The curvature of the energy in N for hard-core bosons on a pentagonal bipyramid

The bonds ⟨ij⟩ are 1–2, 1–5, 1–6, 1–7, 2–3, 2–6, 2–7, 3–4, 3–6, 3–7, 4–5, 4–6, 4–7, 5–6, 5–7. N bosons, at most one to a site, have H = Σ [V nᵢnⱼ − t(bᵢ†bⱼ + bⱼ†bᵢ)]. With E(N) the lowest eigenvalue, is G = E(N + 1) + E(N − 1) − 2E(N) positive?
  (a) N = 3; t = 1; V = 3
  (b) N = 3; t = 1; V = 1

Bounds are rounded outwards (lower ones down, upper ones up). Percentages come from the rounded numbers as printed.

(a) Take N = 2. No off-diagonal element is positive, so by Perron–Frobenius some ground state is nonnegative and has every symmetry. Up to the site permutations (1 2 3 4 5), (6 7) and (1 2)(3 5), the amplitudes (with their weights) are ψ₁ on 1100000 (5), ψ₂ on 1010000 (5), ψ₃ on 1000010 (10), ψ₄ on 0000011 (1). The weight w counts the configurations that share an amplitude. H is symmetric for the squared norm Σ wψ², and ⟨H⟩ = Σ wψ(Hψ)/Σ wψ². On the amplitudes, H acts as
  (Hψ)₁ = 3ψ₁ − 2ψ₂ − 4ψ₃
  (Hψ)₂ = −2ψ₁ − 2ψ₂ − 4ψ₃
  (Hψ)₃ = −2ψ₁ − 2ψ₂ + ψ₃ − ψ₄
  (Hψ)₄ = −10ψ₃
For any positive ψ, the lowest level is a weighted average of the entry-by-entry ratios Hψ/ψ, as the overlap of ψ with that nonnegative ground state shows. So the least ratio is a lower bound (Barta), while ⟨H⟩ is an upper bound. ψ = (16, 30, 19, 34) gives Hψ = (−88, −168, −107, −190), with ratios of about −5.5, −5.6, −5.63, −5.59. The least gives E(2) ≥ −107/19 ≥ −5.6316, and ⟨H⟩ = (−7040 − 25200 − 20330 − 6460)/(1280 + 4500 + 3610 + 1156) ≤ −5.5973.

Take N = 3. The amplitudes (with their weights) are ψ₁ on 1110000 (5), ψ₂ on 1101000 (5), ψ₃ on 1100010 (10), ψ₄ on 1010010 (10), ψ₅ on 1000011 (5). Now
  (Hψ)₁ = 6ψ₁ − 2ψ₂ − 4ψ₃ − 2ψ₄
  (Hψ)₂ = −2ψ₁ + ψ₂ − 2ψ₃ − 4ψ₄
  (Hψ)₃ = −2ψ₁ − ψ₂ + 9ψ₃ − 2ψ₄ − 2ψ₅
  (Hψ)₄ = −ψ₁ − 2ψ₂ − 2ψ₃ + 4ψ₄ − 2ψ₅
  (Hψ)₅ = −4ψ₃ − 4ψ₄ + 4ψ₅
ψ = (17, 33, 12, 20, 18) gives Hψ = (−52, −105, −35, −63, −56), with ratios of about −3.06, −3.18, −2.92, −3.15, −3.11. The least gives E(3) ≥ −35/11 ≥ −3.1819, and ⟨H⟩ = (−4420 − 17325 − 4200 − 12600 − 5040)/(1445 + 5445 + 1440 + 4000 + 1620) = −8717/2790 ≤ −3.1243.

Take N = 4. The amplitudes (with their weights) are ψ₁ on 1111000 (5), ψ₂ on 1110010 (10), ψ₃ on 1101010 (10), ψ₄ on 1100011 (5), ψ₅ on 1010011 (5). Now
  (Hψ)₁ = 7ψ₁ − 4ψ₂ − 4ψ₃
  (Hψ)₂ = −2ψ₁ + 15ψ₂ − 2ψ₃ − 2ψ₄ − ψ₅
  (Hψ)₃ = −2ψ₁ − 2ψ₂ + 10ψ₃ − ψ₄ − 2ψ₅
  (Hψ)₄ = −4ψ₂ − 2ψ₃ + 15ψ₄ − 2ψ₅
  (Hψ)₅ = −2ψ₂ − 4ψ₃ − 2ψ₄ + 10ψ₅
ψ = (40, 15, 24, 13, 22) gives Hψ = (124, 49, 73, 43, 68), with ratios of about 3.1, 3.27, 3.04, 3.31, 3.09. The least gives E(4) ≥ 73/24 ≥ 3.0416, and ⟨H⟩ = (24800 + 7350 + 17520 + 2795 + 7480)/(8000 + 2250 + 5760 + 845 + 2420) ≤ 3.1100.

Hence G ≥ 3.0416 − 5.6316 − 2·(−3.1243) = 3.6586 and G ≤ 3.11 − 5.5973 − 2·(−3.1819) = 3.8765, a range of 5.8% of the uncertified numerical value 3.762. So G > 0, and at any chemical potential μ strictly between 2.5073 and 6.1659, E − μN is lower at N = 3 than at 2 or 4.

(b) Take N = 2. Up to the site permutations (1 2 3 4 5), (6 7) and (1 2)(3 5), the amplitudes (with their weights) are ψ₁ on 1100000 (5), ψ₂ on 1010000 (5), ψ₃ on 1000010 (10), ψ₄ on 0000011 (1). Now
  (Hψ)₁ = ψ₁ − 2ψ₂ − 4ψ₃
  (Hψ)₂ = −2ψ₁ − 2ψ₂ − 4ψ₃
  (Hψ)₃ = −2ψ₁ − 2ψ₂ − ψ₃ − ψ₄
  (Hψ)₄ = −10ψ₃
ψ = (22, 32, 26, 39) gives Hψ = (−146, −212, −173, −260), with ratios of about −6.64, −6.625, −6.65, −6.67. The least gives E(2) ≥ −20/3 ≥ −6.6667, and ⟨H⟩ = (−16060 − 33920 − 44980 − 10140)/(2420 + 5120 + 6760 + 1521) ≤ −6.6430.

Take N = 3. The amplitudes (with their weights) are ψ₁ on 1110000 (5), ψ₂ on 1101000 (5), ψ₃ on 1100010 (10), ψ₄ on 1010010 (10), ψ₅ on 1000011 (5). Now
  (Hψ)₁ = 2ψ₁ − 2ψ₂ − 4ψ₃ − 2ψ₄
  (Hψ)₂ = −2ψ₁ − ψ₂ − 2ψ₃ − 4ψ₄
  (Hψ)₃ = −2ψ₁ − ψ₂ + 3ψ₃ − 2ψ₄ − 2ψ₅
  (Hψ)₄ = −ψ₁ − 2ψ₂ − 2ψ₃ − 2ψ₅
  (Hψ)₅ = −4ψ₃ − 4ψ₄
ψ = (26, 38, 22, 31, 32) gives Hψ = (−174, −258, −150, −210, −212), with ratios of about −6.69, −6.79, −6.82, −6.77, −6.625. The least gives E(3) ≥ −75/11 ≥ −6.8182, and ⟨H⟩ = (−22620 − 49020 − 33000 − 65100 − 33920)/(3380 + 7220 + 4840 + 9610 + 5120) ≤ −6.7504.

Take N = 4. The amplitudes (with their weights) are ψ₁ on 1111000 (5), ψ₂ on 1110010 (10), ψ₃ on 1101010 (10), ψ₄ on 1100011 (5), ψ₅ on 1010011 (5). Now
  (Hψ)₁ = ψ₁ − 4ψ₂ − 4ψ₃
  (Hψ)₂ = −2ψ₁ + 5ψ₂ − 2ψ₃ − 2ψ₄ − ψ₅
  (Hψ)₃ = −2ψ₁ − 2ψ₂ + 2ψ₃ − ψ₄ − 2ψ₅
  (Hψ)₄ = −4ψ₂ − 2ψ₃ + 5ψ₄ − 2ψ₅
  (Hψ)₅ = −2ψ₂ − 4ψ₃ − 2ψ₄ + 2ψ₅
ψ = (39, 23, 32, 23, 33) gives Hψ = (−181, −106, −149, −107, −154), with ratios of about −4.64, −4.61, −4.66, −4.65, −4.67. The least gives E(4) ≥ −14/3 ≥ −4.6667, and ⟨H⟩ = (−35295 − 24380 − 47680 − 12305 − 25410)/(7605 + 5290 + 10240 + 2645 + 5445) ≤ −4.6459.

Hence G ≥ −4.6667 − 6.6667 − 2·(−6.7504) = 2.1674 and G ≤ −4.6459 − 6.643 − 2·(−6.8182) = 2.3475, a range of 8.1% of the numerical value 2.213. So G > 0, and at any chemical potential μ strictly between −0.0837 and 2.0837, E − μN is lower at N = 3 than at 2 or 4.